Ground-state positivity for seven Pauli strings on two qubits

Each site has a spin ½ with Pauli matrices X, Y, Z, and a string is a product of these. Without a trial state, bound ⟨O⟩ from below in every ground state, for
  (a) H = −X₁X₂ − Z₁X₂ + Y₁X₂ + X₁Z₂ + Z₁Z₂ + Y₁Z₂ − Y₁Y₂
    O = −Y₁X₂
  (b) H = X₁X₂ + Z₁X₂ + Y₁X₂ − X₁Z₂ + Z₁Z₂ + Y₁Z₂ + Y₁Y₂
    O = −Y₁Y₂
  (c) H = X₁X₂ + Z₁X₂ − 2Y₁X₂ − 2X₁Z₂ − 2Z₁Z₂ + Y₁Z₂ − Y₁Y₂
    O = Z₁Z₂

Lower bounds are rounded down. Percentages come from the rounded numbers as printed.

(a) No operator A can lower a ground state's energy E₀, so ⟨A†[H, A]⟩ = ⟨A†(H − E₀)A⟩ ≥ 0. Write Re for the Hermitian part. A commutator with H has mean 0 in any eigenstate. Take
  A₁ = 11Z₂ + 7iY₁Y₂ − 8iX₁Y₂ + 2iZ₁Y₂ − 3X₁ + 2Z₁ + 3Y₁ − 2iY₁X₂
    [H, A₁] = 18iX₁Y₂ + 12iZ₁Z₂ − 22Z₂ − 10iY₁Z₂ + 2X₂ − 12iY₁X₂ + 12Z₁ + 16iZ₁Y₂ − 2iX₁Z₂ + 8X₁ − 22iY₁Y₂ + 4Y₂ + 10iX₁X₂
    Re(A₁†[H, A₁]) = −484 + 216X₁X₂ + 128Y₁Y₂ − 64Z₁Y₂ + 38Z₁Z₂ + 52Z₁X₂ − 154X₁Y₂ + 170X₁Z₂ − 502Y₁X₂ − 100Y₁Z₂
  i[H, Z₁]/2 = −Y₁X₂ − X₁X₂ + Y₁Z₂ − X₁Z₂ + X₁Y₂, whose mean is 0
  i[H, X₁]/2 = Y₁X₂ + Z₁X₂ − Y₁Z₂ + Z₁Z₂ − Z₁Y₂, whose mean is 0
  i[H, Y₂]/2 = X₁Z₂ + Z₁Z₂ − Y₁Z₂ + X₁X₂ + Z₁X₂ + Y₁X₂, whose mean is 0
  i[H, Z₂]/2 = −X₁Y₂ − Z₁Y₂ + Y₁Y₂ + Y₁X₂, whose mean is 0
Let W = Re(A₁†[H, A₁]) + 48(i[H, Z₁]/2) + 70(i[H, X₁]/2) − 122(i[H, Y₂]/2) − 128(i[H, Z₂]/2), and compare it with O term by term:
operator | coefficient in W | in 730·O
Y₁X₂ | −502 + 48·(−1) + 70 − 122 − 128 = −730 | −730
X₁X₂ | 216 + 48·(−1) − 122 = 46 | 0
Y₁Y₂ | 128 − 128 = 0 | 0
Z₁Y₂ | −64 + 70·(−1) − 128·(−1) = −6 | 0
Z₁Z₂ | 38 + 70 − 122 = −14 | 0
Z₁X₂ | 52 + 70 − 122 = 0 | 0
X₁Y₂ | −154 + 48 − 128·(−1) = 22 | 0
X₁Z₂ | 170 + 48·(−1) − 122 = 0 | 0
Y₁Z₂ | −100 + 48 + 70·(−1) − 122·(−1) = 0 | 0
1 | −484 | 0
So 730·O = W + 484 − 46X₁X₂ + 6Z₁Y₂ + 14Z₁Z₂ − 22X₁Y₂. As ⟨W⟩ ≥ 0 and no string's mean exceeds 1 in size, ⟨O⟩ ≥ (484 − 46 − 6 − 14 − 22)/730 = 198/365 ≥ 0.5424.

Numerically (uncertified) the mean is 0.577, of which the bound proves 94%.

(b) Take
  A₁ = Z₂ − iY₁X₂ + 10iX₁Y₂ − 8Z₁ − 4Y₁
    [H, A₁] = −18iX₁Y₂ + 22Z₁ − 22Z₂ + 18iY₁X₂ − 8iZ₁X₂ − 2iZ₁Y₂ − 2X₁ − 16iY₁Z₂ − 20X₂ − 8iX₁X₂ − 2iY₁Y₂ + 8iZ₁Z₂ − 8iX₁Z₂ + 2Y₂
    Re(A₁†[H, A₁]) = −396 − 436X₁X₂ + 428Z₁Z₂ − 412Y₁Y₂ + 56Z₁Y₂ + 348Z₁X₂ + 356X₁Z₂ + 8X₁Y₂ + 94Y₁X₂ + 102Y₁Z₂
  A₂ = X₂ − 6iZ₁Y₂ − 5X₁
    [H, A₂] = 12X₁ − 12iY₁Z₂ − 12X₂ + 12Z₂ − 10iY₁X₂ + 10iZ₁X₂ − 2iX₁Y₂ + 12iZ₁Y₂ + 2iY₁Y₂ + 10iZ₁Z₂
    Re(A₂†[H, A₂]) = −144 + 144X₁X₂ − 144Y₁Y₂ − 122Z₁X₂ − 50Y₁X₂ − 118X₁Z₂ − 144Z₁Z₂ − 52Y₁Z₂ + 20Z₁Y₂
  i[H, Z₂]/2 = X₁Y₂ + Z₁Y₂ + Y₁Y₂ − Y₁X₂, whose mean is 0
  i[H, X₂]/2 = X₁Y₂ − Z₁Y₂ − Y₁Y₂ + Y₁Z₂, whose mean is 0
Let W = Re(A₁†[H, A₁]) + 3Re(A₂†[H, A₂]) − 62(i[H, Z₂]/2) + 54(i[H, X₂]/2):
operator | in W | in 960·O
Y₁Y₂ | −412 + 3·(−144) − 62 + 54·(−1) = −960 | −960
X₁X₂ | −436 + 3·144 = −4 | 0
Z₁Z₂ | 428 + 3·(−144) = −4 | 0
Z₁Y₂ | 56 + 3·20 − 62 + 54·(−1) = 0 | 0
Z₁X₂ | 348 + 3·(−122) = −18 | 0
X₁Z₂ | 356 + 3·(−118) = 2 | 0
X₁Y₂ | 8 − 62 + 54 = 0 | 0
Y₁X₂ | 94 + 3·(−50) − 62·(−1) = 6 | 0
Y₁Z₂ | 102 + 3·(−52) + 54 = 0 | 0
1 | −396 + 3·(−144) = −828 | 0
So 960·O = W + 828 + 4X₁X₂ + 4Z₁Z₂ + 18Z₁X₂ − 2X₁Z₂ − 6Y₁X₂. Thus ⟨O⟩ ≥ (828 − 4 − 4 − 18 − 2 − 6)/960 = 397/480 ≥ 0.8270.

Numerically the mean is 0.863, of which the bound proves 96%.

(c) Take
  A₁ = 4X₂ + 10iZ₁Y₂ − X₁ − 3Z₁ + 3Y₁ − 2iX₁Y₂ + 3iY₁Z₂
    [H, A₁] = 8X₁ − 26X₂ + 4iY₁X₂ + 2iZ₁X₂ − 16Z₂ − 18iZ₁Y₂ + 16Z₁ + 6iX₁X₂ − 10iX₁Y₂ + 6iX₁Z₂ − 10iZ₁Z₂ − 12Y₂ + 8iY₁Y₂
    Re(A₁†[H, A₁]) = −320 + 18X₁X₂ − 14Y₁Y₂ + 366Z₁Z₂ + 34Z₁X₂ + 42X₁Z₂ − 66Y₁X₂ + 60X₁Y₂ − 8Z₁Y₂ + 12Y₁Z₂
  A₂ = 4Z₁X₂ + 4iX₁ − X₁Z₂
    [H, A₂] = −4iY₁ − 14iY₂ − 8Y₁X₂ − 16iX₁ − 16Z₁X₂ − 8Z₁Y₂ + 16Y₁Z₂ + 8Z₁Z₂ + 2iZ₁
    Re(A₂†[H, A₂]) = −128 − 2X₁X₂ + 116Z₁Z₂ − 32Z₁X₂ + 120Y₁X₂ − 8Z₁Y₂ − 120X₁Y₂ − 34Y₁Z₂ + 48Y₁Y₂
  i[H, Y₂]/2 = −X₁Z₂ − Z₁Z₂ + 2Y₁Z₂ − 2X₁X₂ − 2Z₁X₂ + Y₁X₂, whose mean is 0
  i[H, Y₁]/2 = −Z₁X₂ + X₁X₂ + 2Z₁Z₂ − 2X₁Z₂, whose mean is 0
  i[H, X₁]/2 = −Y₁X₂ − 2Z₁X₂ + 2Y₁Z₂ + Z₁Z₂ − Z₁Y₂, whose mean is 0
Let W = 2Re(A₁†[H, A₁]) + Re(A₂†[H, A₂]) + 30(i[H, Y₂]/2) + 26(i[H, Y₁]/2) − 25(i[H, X₁]/2):
operator | in W | in 845·O
Z₁Z₂ | 2·366 + 116 + 30·(−1) + 26·2 − 25 = 845 | 845
X₁X₂ | 2·18 − 2 + 30·(−2) + 26 = 0 | 0
Y₁Y₂ | 2·(−14) + 48 = 20 | 0
Z₁X₂ | 2·34 − 32 + 30·(−2) + 26·(−1) − 25·(−2) = 0 | 0
X₁Z₂ | 2·42 + 30·(−1) + 26·(−2) = 2 | 0
Y₁X₂ | 2·(−66) + 120 + 30 − 25·(−1) = 43 | 0
X₁Y₂ | 2·60 − 120 = 0 | 0
Z₁Y₂ | 2·(−8) − 8 − 25·(−1) = 1 | 0
Y₁Z₂ | 2·12 − 34 + 30·2 − 25·2 = 0 | 0
1 | 2·(−320) − 128 = −768 | 0
So 845·O = W + 768 − 20Y₁Y₂ − 2X₁Z₂ − 43Y₁X₂ − Z₁Y₂. Thus ⟨O⟩ ≥ (768 − 20 − 2 − 43 − 1)/845 = 54/65 ≥ 0.8307.

Numerically the mean is 0.870, of which the bound proves 95%.